Local energies for the spin-1 XXZ model on a star with four arms

The bonds ⟨ij⟩ are 1–2, 1–3, 1–4, 1–5. H = Σ J [SᵢˣSⱼˣ + SᵢʸSⱼʸ + Δ SᵢᶻSⱼᶻ], in the sector whose total Sᶻ is N below its maximum. Enclose the lowest eigenvalue E₀ for
  (a) N = 5; J = 2; Δ = 1
  (b) N = 5; J = 2; Δ = 2
  (c) N = 5; J = 2; Δ = 3

Bounds are rounded outwards (lower ones down, upper ones up). Percentages come from the rounded numbers as printed.

(a) Turn site 1 by π about z, which reverses the sign of the transverse terms (Marshall). Label each site by its number m of steps down from Sᶻ = 1, and write each coefficient as ψ times the root of the product of the binomial coefficients C(2, m). No off-diagonal element is positive, so by Perron–Frobenius some ground state is nonnegative and has every symmetry. Up to the site permutations (2 3 4 5) and (2 3), and flipping all spins, the amplitudes (with their weights) are ψ₁ on 22100 (48), ψ₂ on 21110 (64), ψ₃ on 12200 (12), ψ₄ on 12110 (96), ψ₅ on 11111 (32). The weight w counts the configurations that share an amplitude, times that product. H is symmetric for the squared norm Σ wψ², and ⟨H⟩ = Σ wψ(Hψ)/Σ wψ². On the amplitudes, H acts as
  (Hψ)₁ = −2ψ₁ − 2ψ₃ − 8ψ₄
  (Hψ)₂ = −2ψ₂ − 6ψ₄ − 4ψ₅
  (Hψ)₃ = −8ψ₁
  (Hψ)₄ = −4ψ₁ − 4ψ₂
  (Hψ)₅ = −8ψ₂
The row sums are −12, −12, −8, −8, −8, so E₀ ≥ −12 (Gershgorin).

For any positive ψ, the lowest level is a weighted average of the entry-by-entry ratios Hψ/ψ, as the overlap of ψ with that nonnegative ground state shows. So the least ratio is a lower bound (Barta), while ⟨H⟩ is an upper bound. ψ = (5, 5, 4, 4, 4) gives Hψ = (−50, −50, −40, −40, −40), and the ratios are all equal, so E₀ = −10.

(b) Now
  (Hψ)₁ = −4ψ₁ − 2ψ₃ − 8ψ₄
  (Hψ)₂ = −4ψ₂ − 6ψ₄ − 4ψ₅
  (Hψ)₃ = −8ψ₁
  (Hψ)₄ = −4ψ₁ − 4ψ₂
  (Hψ)₅ = −8ψ₂
The row sums are −14, −14, −8, −8, −8, so E₀ ≥ −14.

ψ = (4, 4, 3, 3, 3) gives Hψ = (−46, −46, −32, −32, −32), with ratios of about −11.5, −11.5, −10.67, −10.67, −10.67. The least gives E₀ ≥ −23/2 = −11.5, and ⟨H⟩ = (−8832 − 11776 − 1152 − 9216 − 3072)/(768 + 1024 + 108 + 864 + 288) = −1216/109 ≤ −11.1559.

ψ = (7, 7, 5, 5, 5) gives Hψ = (−78, −78, −56, −56, −56), with ratios of about −11.14, −11.14, −11.2, −11.2, −11.2. The least gives E₀ ≥ −56/5 = −11.2, and ⟨H⟩ = (−26208 − 34944 − 3360 − 26880 − 8960)/(2352 + 3136 + 300 + 2400 + 800) = −3584/321 ≤ −11.1651.

ψ = (60, 60, 43, 43, 43) gives Hψ = (−670, −670, −480, −480, −480), with ratios of about −11.17, −11.17, −11.16, −11.16, −11.16. The least gives E₀ ≥ −67/6 ≥ −11.1667, and ⟨H⟩ = (−1929600 − 2572800 − 247680 − 1981440 − 660480)/(172800 + 230400 + 22188 + 177504 + 59168) ≤ −11.1651.

Hence −11.1667 ≤ E₀ ≤ −11.1651, a gap of 0.022% of the trial energy's depth below the best unsymmetrized configuration (at −4). Numerically (uncertified) E₀ ≈ −11.16515, so the lower bound has 97% of the slack.

(c) Now
  (Hψ)₁ = −6ψ₁ − 2ψ₃ − 8ψ₄
  (Hψ)₂ = −6ψ₂ − 6ψ₄ − 4ψ₅
  (Hψ)₃ = −8ψ₁
  (Hψ)₄ = −4ψ₁ − 4ψ₂
  (Hψ)₅ = −8ψ₂
The row sums are −16, −16, −8, −8, −8, so E₀ ≥ −16.

ψ = (3, 3, 2, 2, 2) gives Hψ = (−38, −38, −24, −24, −24), with ratios of about −12.67, −12.67, −12, −12, −12. The least gives E₀ ≥ −38/3 ≥ −12.6667, and ⟨H⟩ = (−5472 − 7296 − 576 − 4608 − 1536)/(432 + 576 + 48 + 384 + 128) = −87/7 ≤ −12.4285.

ψ = (14, 14, 9, 9, 9) gives Hψ = (−174, −174, −112, −112, −112), with ratios of about −12.43, −12.43, −12.44, −12.44, −12.44. The least gives E₀ ≥ −112/9 ≥ −12.4445, and ⟨H⟩ = (−116928 − 155904 − 12096 − 96768 − 32256)/(9408 + 12544 + 972 + 7776 + 2592) ≤ −12.4339.

ψ = (87, 87, 56, 56, 56) gives Hψ = (−1082, −1082, −696, −696, −696), with ratios of about −12.44, −12.44, −12.43, −12.43, −12.43. The least gives E₀ ≥ −1082/87 ≥ −12.4368, and ⟨H⟩ = (−4518432 − 6024576 − 467712 − 3741696 − 1247232)/(363312 + 484416 + 37632 + 301056 + 100352) ≤ −12.4339.

Hence −12.4368 ≤ E₀ ≤ −12.4339, a gap of 0.045% of the trial energy's depth below the best unsymmetrized configuration (at −6). Numerically E₀ ≈ −12.43398, so the lower bound has 97% of the slack.